Ising model on the rectangular lattice, with J₁, J₂, J₃, J₅, J₇ and h

The infinite rectangular lattice consists of the integer points (x, y), with metric R² = x² + 2y². Each site has a spin σ = ±1, and H = Σ J σᵢσⱼ − Σ h σᵢ, counting each pair once, with couplings labelled by symmetry class.

class | R² | example | pairs per site
1 | 1 | (0,0) to (1,0) | 1
2 | 2 | (0,0) to (0,1) | 1
3 | 3 | (0,0) to (1,1) | 2
5 | 6 | (0,0) to (2,1) | 2
7 | 9 | (0,0) to (1,2) | 2

Bound the ground-state energy per site, E₀, for (J₁, J₂, J₃, J₅, J₇, h) = (5, −1, −2, −1, −1, 2), (8, 5, −5, −7, 2, 1), (−4, 1, −1, 1, 1, 1), (20, −5, 3, 14, −4, 13), (3, 2, 1, −1, 1, 14), (8, 2, 2, 1, −3, 20), (4, 3, 3, 2, 1, 10), (−5, 2, 1, 1, −1, 6) and (3, 1, 1, −1, 1, 1).

With spatial averages M = ⟨σ⟩ and C = ⟨σᵢσⱼ⟩, the energy per site is E = J₁C₁ + J₂C₂ + 2J₃C₃ + 2J₅C₅ + 2J₇C₇ − hM. An inequality that holds in every state of a small cluster can be averaged over all the cluster's symmetry images. That makes it a linear constraint on these moments in any configuration, periodic or not. Below, a, b, c, … are the values on a cluster's sites, in order, and brackets give the classes of their pairs. Each step adds a constraint that the last optimum violates, and minimizes E again. The steps were picked from a wider search, with the final certificate known.

For (5, −1, −2, −1, −1, 2), E = −2M + 5C₁ − C₂ − 4C₃ − 2C₅ − 2C₇. Term by term, E ≥ −16 at the moments (M, C₁, C₂, C₃, C₅, C₇) = (1, −1, 1, 1, 1, 1).
On the pair a (0,0), b (1,0) [in class 1], L₁ = ⟨(1−a)(1−b)⟩ = 1 − 2M + C₁ ≥ 0. It was −2 at the last optimum; now linear programming gives E ≥ −14 at (0, −1, 1, 1, 1, 1).
On the triangle a (0,0), b (1,0), c (2,1) [ab in class 1; bc in 3; ac in 5], ⟨(a+b−c)²⟩ = 3 + 2C₁ − 2C₃ − 2C₅ ≥ 1, as the sum is odd, so L₂ = 1 + C₁ − C₃ − C₅ ≥ 0. It was −2; now E ≥ −10 at (0, −1, 1, 1, −1, 1).
On (0,0), (2,1), (1,2) [bc in 3; ab in 5; ac in 7], (a+b−c)² ≥ 1 gives L₃ = 1 − C₃ + C₅ − C₇ ≥ 0. It was −2; now E ≥ −8 at (0, −1, 1, 0, 0, 1).
On (0,0), (1,0), (0,1) [ab in 1; ac in 2; bc in 3], (a+b−c)² ≥ 1 gives L₄ = 1 + C₁ − C₂ − C₃ ≥ 0. It was −1; now E ≥ −7 at (0, −1, 0, 0, 0, 1).
The certificate is E + 7 = L₁ + (5/2)L₂ + (1/2)L₃ + L₄ + (1/2)(1 + C₁) + (3/2)(1 − C₇), in which no term is negative. From above, a search of periodic cells suggests σ = −1 only where 2x + y ≡ 0, 1 mod 4 (4-site cell). Per cell 4 of 4, 2 of 4, 4 of 8, 4 of 8 and 0 of 8 pairs are antiparallel, which matches the optimum, so E₀ = −7.
Relative to the ordering energy (a uniformly random configuration’s energy minus this one’s), 7, the gap went 129%, 100%, 43%, 14%, 0, and dropping one constraint reopens it to 29% (L₁), 71% (L₂), 14% (L₃) or 14% (L₄). For general couplings the multipliers are h/2 on L₁, (J₂ − 2J₃ − 2J₅)/2 on L₂, (J₂ − 2J₃ + 2J₅)/2 on L₃, −J₂ on L₄, (2J₁ + J₂ + 2J₃ + 2J₅ − h)/2 on (1 + C₁) and (2J₃ − J₂ − 2J₅ − 4J₇)/2 on (1 − C₇). Varying h alone, the proof holds for 0 ≤ h ≤ 3. Above 3 the structure is beaten by σ = +1 everywhere, with moments (1, 1, 1, 1, 1, 1).

For (8, 5, −5, −7, 2, 1), E = −M + 8C₁ + 5C₂ − 10C₃ − 14C₅ + 4C₇. With L₁ to L₄, E ≥ −26 at (1, 1, −1, 1, 1, −1).
On (0,0), (0,1) [in class 2], L₅ = ⟨(1−a)(1−b)⟩ = 1 − 2M + C₂ ≥ 0. It was −2; now E ≥ −25 at (0, 1, −1, 1, 1, −1).
On the sites of L₃, (a−b+c)² ≥ 1 gives L₆ = 1 − C₃ − C₅ + C₇ ≥ 0. It was −2; now E ≥ −21 at (0, −1, −1, −1, 1, −1).
On the sites of L₄, (a+b+c)² ≥ 1 gives L₇ = 1 + C₁ + C₂ + C₃ ≥ 0. It was −2; now E ≥ −19 at (0, 0, −1, 0, 1, 0).
The certificate is E + 19 = 7L₂ + (1/2)L₅ + 4L₆ + L₇ + (7/2)(1 + C₂) + 3(1 − C₅). Take σ = −1 only where x + 2y ≡ 0, 1 mod 4 (4-site cell). Per cell 2 of 4, 4 of 4, 4 of 8, 0 of 8 and 4 of 8 pairs are antiparallel, which matches the optimum, so E₀ = −19.
Relative to the ordering energy, 19, the gap went 37%, 32%, 11%, 0, and dropping one constraint reopens it to 74% (L₂), 2.6% (L₅), 32% (L₆) or 11% (L₇). As C₁ = (1/2)L₂ + (1/2)L₇ − (1/2)(1 + C₂) − (1/2)(1 − C₅), any configuration within ε of E₀ has −(1/6)ε ≤ C₁ ≤ (1/2)ε.

For (−4, 1, −1, 1, 1, 1), E = −M − 4C₁ + C₂ − 2C₃ + 2C₅ + 2C₇. With L₁ to L₇, E ≥ −11 at (0, 1, −1, 1, −1, −1).
On the sites of L₂, (a−b+c)² ≥ 1 gives L₈ = 1 − C₁ − C₃ + C₅ ≥ 0. It was −2; now E ≥ −7 at (0, 1, −1, 0, 0, −1).
On the sites of L₄, (a−b+c)² ≥ 1 gives L₉ = 1 − C₁ + C₂ − C₃ ≥ 0. It was −1, but (0, 1, −1, −1, −1, −1) still reaches −7.
On the sites of L₃, (a+b+c)² ≥ 1 gives L₁₀ = 1 + C₃ + C₅ + C₇ ≥ 0. It was −2; now E ≥ −13/2 at (1/2, 1, 0, 0, 0, −1).
On (0,0), (1,2) [in class 7], L₁₁ = ⟨(1−a)(1−b)⟩ = 1 − 2M + C₇ ≥ 0. It was −1; now E ≥ −6 at (0, 1, 0, 0, 0, −1).
The certificate is E + 6 = (3/2)L₈ + L₉ + (1/2)L₁₀ + (1/2)L₁₁ + (3/2)(1 − C₁) + (1 + C₇). Take σ = −1 only where y ≡ 0, 1 mod 4 (4-site cell). Per cell 0 of 4, 2 of 4, 4 of 8, 4 of 8 and 8 of 8 pairs are antiparallel, which matches the optimum, so E₀ = −6.
Relative to the ordering energy, 6, the gap went 83%, 17%, 17%, 8.3%, 0, and dropping one constraint reopens it to 50% (L₈), 17% (L₉), 17% (L₁₀) or 8.3% (L₁₁). The simpler choice of σ = −1 only where y ≡ 0 mod 3 (3-site cell) has moments (1/3, 1, −1/3, −1/3, −1/3, −1/3), so the certificate's nonzero term is 1 + C₇ = 2/3, and it lies 2/3 above the lower bound.

For (20, −5, 3, 14, −4, 13), E = −13M + 20C₁ − 5C₂ + 6C₃ + 28C₅ − 8C₇. With L₁ to L₁₁, E ≥ −67 at (0, −1, 1, −1, −1, 1).
On the sites of L₂, (a+b+c)² ≥ 1 gives L₁₂ = 1 + C₁ + C₃ + C₅ ≥ 0. It was −2; now E ≥ −40 at (1, 1, 1, −1, −1, 1).
On (0,0), (2,1) [in class 5], L₁₃ = ⟨(1−a)(1−b)⟩ = 1 − 2M + C₅ ≥ 0. It was −2; now E ≥ −106/3 at (1/3, −1/3, 1, −1/3, −1/3, 1).
On (0,0), (0,1), (1,2) [ab in 2; bc in 3; ac in 7], (b+c−a)² ≥ 1 gives L₁₄ = 1 − C₂ + C₃ − C₇ ≥ 0. It was −4/3; now E ≥ −135/4 at (1/4, −1/2, 1/2, 0, −1/2, 1/2).
On a (−1,−1), b (0,0), c (1,0), d (0,1) [bc in 1; bd in 2; ab, cd in 3; ac in 5; ad in 7], ⟨(a+b+c−d−1)²⟩ = 5 − 4M + 2C₁ − 2C₂ + 2C₅ − 2C₇ ≥ 1, so L₁₅ = 2 − 2M + C₁ − C₂ + C₅ − C₇ ≥ 0. It was −1/2; now E ≥ −33 at (0, 0, 1, 0, −1, 0).
The certificate is E + 33 = (25/4)L₃ + (13/4)L₄ + (61/4)L₁₂ + 5L₁₃ + (1/4)L₁₄ + (3/2)L₁₅. Take σ = −1 only where x ≡ 0, 1 mod 4 (4-site cell). Per cell 2 of 4, 0 of 4, 4 of 8, 8 of 8 and 4 of 8 pairs are antiparallel, which matches the optimum, so E₀ = −33.
Relative to the ordering energy, 33, the gap went 103%, 21%, 7.1%, 2.3%, 0, and dropping one constraint reopens it to 36% (L₃), 18% (L₄), 52% (L₁₂), 9.1% (L₁₃) or 2.3% (L₁₅). Dropping just L₁₄ costs nothing. The simpler choice of σ = −1 only where x + y ≡ 0 mod 2 (2-site cell) has moments (0, −1, −1, 1, −1, −1), so the certificate's nonzero terms are L₁₄ = 4 and L₁₅ = 2, and it lies (1/4)·4 + (3/2)·2 = 4 above the lower bound.

For (3, 2, 1, −1, 1, 14), E = −14M + 3C₁ + 2C₂ + 2C₃ − 2C₅ + 2C₇. With L₁ to L₁₅, E ≥ −11 at (1/2, 0, 0, −1, 1, 0).
On (0,0), (1,1) [in class 3], L₁₆ = ⟨(1−a)(1−b)⟩ = 1 − 2M + C₃ ≥ 0. It was −1; now E ≥ −29/3 at (1/3, −1/3, −1/3, −1/3, 1, −1/3).
On the rectangle a (0,0), b (1,0), c (0,1), d (1,1) [ab, cd in 1; ac, bd in 2; ad, bc in 3], ⟨(a+b+c+d−1)²⟩ = 5 − 8M + 4C₁ + 4C₂ + 4C₃ ≥ 1, so L₁₇ = 1 − 2M + C₁ + C₂ + C₃ ≥ 0. It was −2/3; now E ≥ −9 at (1/2, 0, 0, 0, 1, 0).
The certificate is E + 9 = 2L₁ + L₅ + 2L₁₁ + L₁₆ + L₁₇ + 2(1 − C₅). Take σ = −1 only where x + 2y ≡ 0 mod 4 (4-site cell). Per cell 2 of 4, 2 of 4, 4 of 8, 0 of 8 and 4 of 8 pairs are antiparallel, which matches the optimum, so E₀ = −9.
Relative to the ordering energy, 9, the gap went 22%, 7.4%, 0, and dropping one constraint reopens it to 7.4% (L₅), 7.4% (L₁₆) or 7.4% (L₁₇). Dropping just L₁ or L₁₁ costs nothing. For general couplings the multipliers are (2J₁ − 2J₂ − 4J₃ − 4J₇ + h)/4 on L₁, (2J₂ + h − 2J₁ − 4J₃ − 4J₇)/4 on L₅, 2J₇ on L₁₁, (4J₃ + h − 2J₁ − 2J₂ − 4J₇)/4 on L₁₆, (2J₁ + 2J₂ + 4J₃ + 4J₇ − h)/4 on L₁₇ and −2J₅ on (1 − C₅). Varying h alone, the proof holds for 10 ≤ h ≤ 18. Below 10 the structure is beaten by σ = −1 only where x ≡ 0 mod 2 (2-site cell), with moments (0, −1, 1, −1, 1, −1). Above 18 it is beaten by σ = +1 everywhere, with moments (1, 1, 1, 1, 1, 1).

For (8, 2, 2, 1, −3, 20), E = −20M + 8C₁ + 2C₂ + 4C₃ + 2C₅ − 6C₇. With L₁ to L₁₇, E ≥ −16 at (1/2, 0, 0, 0, 0, 1).
The certificate is E + 16 = 5L₁ + 2L₁₃ + L₁₄ + 3L₁₇ + 5(1 − C₇). Take σ = −1 only where 2x + y ≡ 0 mod 4 (4-site cell). Per cell 2 of 4, 2 of 4, 4 of 8, 4 of 8 and 0 of 8 pairs are antiparallel, which matches the optimum, so E₀ = −16.
Relative to the ordering energy, 16, dropping one constraint reopens the gap to 7.5% (L₁) or 13% (L₁₇). Dropping just L₁₃ or L₁₄ costs nothing. For general couplings the multipliers are (2J₁ − 2J₂ − 4J₃ − 4J₅ + h)/4 on L₁, (h − 2J₁ − 4J₅)/2 on L₅, 2J₅ on L₁₃, (4J₃ + h − 2J₁ − 2J₂ − 4J₅)/4 on L₁₄, (2J₁ + 2J₂ + 4J₃ + 4J₅ − h)/4 on L₁₇ and (2J₁ + 2J₂ − 4J₃ + 4J₅ − 8J₇ − h)/4 on (1 − C₇). Varying J₅ alone, the proof holds for 0 ≤ J₅ ≤ 1.

For (4, 3, 3, 2, 1, 10), E = −10M + 4C₁ + 3C₂ + 6C₃ + 4C₅ + 2C₇. With L₁ to L₁₇, E ≥ −23/3 at (1/3, −1/3, 1/3, −1/3, −1/3, −1/3).
On the parallelogram a (−1,0), b (0,0), c (0,1), d (1,1) [ab, cd in 1; bc in 2; ac, bd in 3; ad in 5], ⟨(a+b+c+d−1)²⟩ = 5 − 8M + 4C₁ + 2C₂ + 4C₃ + 2C₅ ≥ 1, so L₁₈ = 2 − 4M + 2C₁ + C₂ + 2C₃ + C₅ ≥ 0. It was −2/3; now E ≥ −7 at (1/3, 1/3, −1/3, −1/3, −1/3, −1/3).
The certificate is E + 7 = 2L₁₀ + L₁₃ + 2L₁₇ + L₁₈. Take σ = −1 only where x + y ≡ 0 mod 2 (2-site cell). Per cell 2 of 2, 2 of 2, 0 of 4, 4 of 4 and 4 of 4 pairs are antiparallel, and the moments are (0, −1, −1, 1, −1, −1), so E₀ = −7.
Relative to the ordering energy, 7, the gap went 9.5%, 0, and dropping one constraint reopens it to 57% (L₁₀) or 9.5% (L₁₈). Dropping just L₁₃ or L₁₇ costs nothing. The simpler choice of σ = +1 everywhere has moments (1, 1, 1, 1, 1, 1), so the certificate's nonzero terms are L₁₀ = 4, L₁₇ = 2 and L₁₈ = 4, and it lies 2·4 + 2·2 + 4 = 16 above the lower bound.

For (−5, 2, 1, 1, −1, 6), E = −6M − 5C₁ + 2C₂ + 2C₃ + 2C₅ − 2C₇. With L₁ to L₁₈, E ≥ −13 at (0, 1, −1, −1, −1, 1).
The certificate is E + 13 = 2L₅ + L₁₃ + 5(1 − C₁) + 2(1 + C₃) + (1 + C₅) + 2(1 − C₇). Take σ = −1 only where y ≡ 0 mod 2 (2-site cell). Per cell 0 of 2, 2 of 2, 4 of 4, 4 of 4 and 0 of 4 pairs are antiparallel, which matches the optimum, so E₀ = −13.
As C₂ = −1 + L₅ − L₁₃ + (1 + C₅), and C₂ ≥ −1 always, any configuration within ε of E₀ has −1 ≤ C₂ ≤ −1 + ε.

For (3, 1, 1, −1, 1, 1), E = −M + 3C₁ + C₂ + 2C₃ − 2C₅ + 2C₇. With L₁ to L₁₈, E ≥ −8 at (0, −1, 1, −1, 1, −1).
The certificate is E + 8 = (1/2)L₇ + (1/2)L₁₇ + 2(1 + C₁) + (1 + C₃) + 2(1 − C₅) + 2(1 + C₇). Take σ = −1 only where x ≡ 0 mod 2 (2-site cell). Per cell 2 of 2, 0 of 2, 4 of 4, 0 of 4 and 4 of 4 pairs are antiparallel, which matches the optimum, so E₀ = −8.
Relative to the ordering energy, 8, dropping one constraint reopens the gap to 13% (L₇). Dropping just L₁₇ costs nothing. As M = (1/2)L₇ − (1/2)L₁₇, any configuration within ε of E₀ has −ε ≤ M ≤ ε.

The searches whose results were kept took 0.8 s.